A ring of 16 squares around 1/2 of a flux quantum

· · A B C
D E F ○ G
H ○ ○ ○ I
J ○ K L M
N O P · ·

A flux f = 1/2 threads the hole ○, and the lettered unit squares are field-free, with Neumann walls. Bound the lowest eigenvalue λ₁ of the continuum magnetic Laplacian.

Bounds, including those on the difference between two levels, are rounded outwards (lower ones down, upper ones up). Gaps and that difference come from the printed bounds.

For an upper bound, let ψ have constant modulus, and let its phase change only across the strips from the hole to the outside: B, E, G, H, I, J, L and O of length 1; AF and KP of length 2; DEF and KLM of length 3. They cross at right angles in E, F, K and L, and add like resistors, to Σ1/length = 29/3, so λ₁ ≤ π²/(16×29/3) ≤ 0.0639.

From below, split ψ into its means on the squares and a remainder, which costs at least π². That gives 1/λ₁ ≤ 1/a + 1/π², where a is the lowest level of the squares' graph Laplacian, with the phase π on NO. Less 0.0384, that matrix has these Gaussian pivots:

square | neighbours | diagonal | pivot
A | B F | 1.9616 | 1.962
B | A C | 1.9616 | 1.452
C | B G | 1.9616 | 1.273
D | E H | 1.9616 | 1.962
E | D F | 1.9616 | 1.452
F | A E | 1.9616 | 0.487
G | C I | 1.9616 | 1.020
H | D J | 1.9616 | 0.981
I | G M | 1.9616 | 0.942
J | H N | 1.9616 | 0.900
K | L P | 1.9616 | 1.962
L | K M | 1.9616 | 1.452
M | I L | 1.9616 | 0.162
N | J O | 1.9616 | 0.511
O | N P | 1.9616 | 0.0062
P | K O | 1.9616 | 0.00024

All 16 are positive, so a > 0.0384 and λ₁ ≥ 0.0382. On Crouzeix–Raviart triangles of diameter h:

h | edges | Liu's bound | linear Ritz | gap/Ritz | time
1 | 112 | 0.0438 | 0.0556 | 21% | 20 ms
1/2 | 416 | 0.0465 | 0.0512 | 9.2% | 20 ms
1/4 | 1600 | 0.0477 | 0.0496 | 3.8% | 60 ms
1/8 | 6272 | 0.04826 | 0.04899 | 1.5% | 0.2 s

Given Liu's bound on a higher level, Lehmann–Goerisch with quartic elements encloses two.

f | graph bound | given | λ₁ | λ₂ | strips' bound
1/10 | 0.00153 | λ₃ ≥ 0.231 | 0.001949 to 0.001950 | 0.1555 to 0.1556 | 3π²/11600 ≤ 0.00256
1/5 | 0.00615 | λ₃ ≥ 0.273 | 0.007796 to 0.007798 | 0.1236 to 0.1237 | 3π²/2900 ≤ 0.0103
3/10 | 0.0137 | λ₃ ≥ 0.319 | 0.01753 to 0.01754 | 0.09494 to 0.09495 | 27π²/11600 ≤ 0.0230
2/5 | 0.0245 | λ₃ ≥ 0.369 | 0.03114 to 0.03115 | 0.06989 to 0.06990 | 3π²/725 ≤ 0.0409
9/20 | 0.0310 | λ₃ ≥ 0.395 | 0.03939 to 0.03940 | 0.05877 to 0.05878 | 243π²/46400 ≤ 0.0517
1/2 | 0.0382 | λ₃ ≥ 0.422 | 0.0486084 to 0.0486103 | 0.0486084 to 0.0486103 | 3π²/464 ≤ 0.0639

At f = 1/2 they differ by at most 0.004%.